A two-dimensional exciton near a metal gate

At the distance d = 10 begins a metal, so v = 1/r − 1/√(r² + 400). In excitonic units the relative motion in the continuum plane has H = −½∇² + V, with V = −v. Enclose E, the lowest level with angular momentum m = 1.

Bounds are rounded outwards (lower ones down, upper ones up), and coefficients so as to raise the parabola. Gaps and percentages come from the printed numbers.

On radial functions, with measure r dr, H = −½(d²/dr² + (1/r)d/dr) + 0.5/r² + V. Near 0, v ≈ 1/r − 0.05, and far out v ≈ 200/r³. Since V ≥ −1/r, the Coulomb level with no nodes, n = 3/2, gives E ≥ −1²/(2·1.5²) = −2/9. V is concave in r², so it lies below the parabola −0.3158 + 0.007196r² that touches at r = 4.1. Its frequency is ω = √0.014392, so E ≤ −0.3158 + 2ω ≤ −0.0758.

The positive function ψ = r (r + 110)^(−20.9) exp(−0.48r) has
  Hψ/ψ = V − 0.1152 + 1.005/r − 10.317/(r + 110) − 228.855/(r + 110)².
Interval arithmetic shows that this exceeds −0.174 everywhere, so by Barta's theorem E does too.
Some values, each from the unrounded v:
r | r·v | V | parabola | Hψ/ψ
0.09 | 0.996 | −11.1 | −0.316 | −0.122
0.3 | 0.985 | −3.28 | −0.315 | −0.161
0.8 | 0.960 | −1.20 | −0.311 | −0.171
2 | 0.900 | −0.450 | −0.287 | −0.173
3 | 0.852 | −0.284 | −0.251 | −0.173
5 | 0.757 | −0.151 | −0.136 | −0.173
8 | 0.629 | −0.0786 | 0.145 | −0.172
20 | 0.293 | −0.0146 | 2.56 | −0.172

Temple's E ≥ ⟨H⟩ − variance/(ρ − ⟨H⟩) needs a floor ρ under all but one level of m = 1. Counting nodes in a staircase below V gives ρ = −0.037. The trial φ = r (1 − (1/150)r)exp(−0.66r) has Hφ = r (−833/3750 + 0.001452r)exp(−0.66r) + (V + 1/r)φ, so ⟨H⟩ ≈ 0.22231339 − 0.39520954 = −0.17289615, the first term being kinetic, with variance 5.10e-7. Subtracting 5.10e-7/0.136 gives E ≥ −0.1729.

Lehmann's and Ritz's bounds from r (1 + (α − 2/3)r)exp(−αr), with a geometric sequence of α chosen afresh in each row. The moments (uncertified) are Ritz's, and the variance is that of the mixture with the highest Temple bound. Gaps are relative to the binding at the best upper bound.
functions | first α | ratio | ⟨r⟩ | ⟨v⟩ | variance | lower | upper | gap/binding | seconds, given the α
1 | 0.66 | – | 3.00 | 0.395 | 5.1e-7 | −0.1729000 | −0.1728961 | 2.3e-5 | 0.005
2 | 0.54 | 1.2 | 3.01 | 0.394 | 9.5e-8 | −0.17289946 | −0.17289932 | 8.1e-7 | 0.006

So −0.17289946 ≤ E ≤ −0.17289932. Half of the variance comes from r < 6.0 with one function, and from r < 9.0 with 2. Relative to the binding energy, the earlier lower bounds fall short of the best upper one by 29% (Coulomb) and 0.64% (Barta).

Varying d:
d | parabola | lower | upper
3.5 | −0.0037 | −0.09269 | −0.09268
7 | −0.0562 | −0.15271 | −0.15270
10 | −0.0758 | −0.17290 | −0.17289
14 | −0.0895 | −0.18676 | −0.18675
28 | −0.107 | −0.20440 | −0.20439